Local energies of the spin-½ XXZ two-leg ladder

Each cell n ∈ ℤ has spins aₙ and bₙ of length ½ (ħ = 1), and

H = Σₙ [aˣₙaˣₙ₊₁ + aʸₙaʸₙ₊₁ + bˣₙbˣₙ₊₁ + bʸₙbʸₙ₊₁ + 0.25 (aᶻₙaᶻₙ₊₁ + bᶻₙbᶻₙ₊₁) + 0.5 (aˣₙbˣₙ + aʸₙbʸₙ) + 0.125 aᶻₙbᶻₙ].

Bound the ground-state energy per cell, e, by Barta's inequality with Jastrow functions.

Bounds are rounded outwards (lower ones down, upper ones and ⟨H⟩ up). Gaps come from the printed bounds.

Turning a₁, b₂, a₃, b₄, … by π about z leaves no positive off-diagonal element. The ground state is then nonnegative, so for any ψ > 0, e is an average of the local energy Hψ/ψ per cell over configurations, and at least its minimum. A pattern lists the sites in the order a₁, b₁, a₂, … and repeats.

For ψ = 1 the local energy is 0.15625 on ↑↑, −0.15625 on ↑↓, −0.625 on ↑↑↑↓, −1.09375 on ↑↑↓↓, −1.40625 on ↑↓↓↑ and −95/96 on ↑↓↑↓↓↑, and a search of all patterns finds nothing lower than −1.40625.

For ψ = Πₙ u^(2 aᶻₙbᶻₙ) v^(2 bᶻₙaᶻₙ₊₁), lowering aᶻₙ and raising aᶻₙ₊₁ multiplies ψ by u^(−2bᶻₙ + 2bᶻₙ₊₁) v^(−2bᶻₙ₋₁ + 2bᶻₙ); lowering bᶻₙ and raising bᶻₙ₊₁, by u^(−2aᶻₙ + 2aᶻₙ₊₁) v^(−2aᶻₙ₊₁ + 2aᶻₙ₊₂); lowering aᶻₙ and raising bᶻₙ, by v^(−2bᶻₙ₋₁ + 2aᶻₙ₊₁) (with the values before the move).

pattern | local energy | at u = 13/11, v = 5/4
↑↑ | 0.15625 | 0.1563
↑↓ | 0.09375 − 0.25v² | −0.2969
↑↑↑↓ | −0.625 | −0.6250
↑↑↓↓ | −0.09375 − u⁻²v² | −1.2125
↑↓↓↑ | −0.15625 − 0.25v⁻² − u²v⁻² | −1.2101
↑↑↓↑↑↓ | −0.21875 − (1/3)(v² + u²) | −1.2051

Each piece of the local energy depends on at most five consecutive spins, so a configuration is a path through overlapping words, and the lowest is a cycle. The table shows a few, including the lowest from a search of them all, the pattern ↑↑↓↓, so e ≥ −1.2125.

For ψ = Πₙ u^(2 aᶻₙbᶻₙ) v^(2 (aᶻₙaᶻₙ₊₁ + bᶻₙbᶻₙ₊₁)), lowering aᶻₙ and raising aᶻₙ₊₁ multiplies ψ by u^(−2bᶻₙ + 2bᶻₙ₊₁) v^(−2aᶻₙ₋₁ + 2aᶻₙ₊₂); lowering bᶻₙ and raising bᶻₙ₊₁, by u^(−2aᶻₙ + 2aᶻₙ₊₁) v^(−2bᶻₙ₋₁ + 2bᶻₙ₊₂); lowering aᶻₙ and raising bᶻₙ, by v^(−2aᶻₙ₋₁ + 2bᶻₙ₋₁ − 2aᶻₙ₊₁ + 2bᶻₙ₊₁).

pattern | local energy | at u = 10/11, v = 9/11
↑↑ | 0.15625 | 0.1563
↑↓ | 0.09375 − 0.25v⁻⁴ | −0.4641
↑↑↑↓ | −0.125 − 0.5v² | −0.4597
↑↑↓↓ | −0.09375 − u⁻²v² | −0.90375
↑↓↓↑ | −0.15625 − 0.25v⁴ − u²v² | −0.8215
↑↑↑↓↓↓↓↑ | −0.125 − 0.5v⁻² | −0.8719
↑↓↑↓↓↑↓↑ | −0.28125 − 0.5u²v⁻² | −0.8985

With words of seven spins, the search finds no cycle below the pattern ↑↑↓↓, so e ≥ −0.90375.

A matrix-product state of bond dimension 32 gives e ≤ −0.778. Each row below optimizes one factor for every product of z components of its type and of even degree. Distances count places in the order above. The factors printed above were simplified, so a row of the same type can do better. A gap is the distance to −0.778 as a fraction of |e| ≈ 0.778.

products | factors | e ≥ | gap | some lowest patterns | ⟨H⟩ in ψ | time
pairs, distance ≤ 1 | 2 | −1.211 | 56% | ↑↑↓↓, ↑↓↓↑, ↑↑↓↑↑↓ | −0.550 | 0.01 s
pairs, distance ≤ 2 | 4 | −0.886 | 14% | ↑↑↓↓, ↑↓↓↑, ↑↑↑↓↓↓↓↑ | −0.719 | 0.02 s
pairs, distance ≤ 3 | 6 | −0.874 | 12% | ↑↑↓↓, ↑↓↓↑, ↑↑↑↑↓↓↓↓ | −0.722 | 0.02 s
pairs, distance ≤ 4 | 8 | −0.857 | 10% | ↑↑↓↓, ↑↓↓↑, ↑↑↑↑↓↓↓↓ | −0.739 | 0.05 s
pairs, distance ≤ 5 | 10 | −0.855 | 9.9% | ↓↑, ↑↑↓↓, ↑↓↓↑ | −0.725 | 0.3 s
pairs, distance ≤ 6 | 12 | −0.829 | 6.6% | ↓↑, ↑↑↓↓, ↑↓↓↑ | not computed | 1 s
degree ≤ 4, distance ≤ 3 | 8 | −0.870 | 12% | ↑↑↓↓, ↑↓↓↑, ↑↑↑↑↓↓↓↓ | −0.724 | 0.04 s
degree ≤ 4, distance ≤ 4 | 16 | −0.847 | 8.9% | ↑↑↓↓, ↑↓↓↑, ↑↑↑↑↓↓↓↓ | −0.754 | 0.1 s

So local energies and that state give −0.829 ≤ e ≤ −0.778. The lower bound comes from the optimized factors of the row “pairs, distance ≤ 6”, by a separate certificate that is not printed. For comparison, locally translation-invariant density matrices on eight spins give e ≥ −0.830 (0.3 s).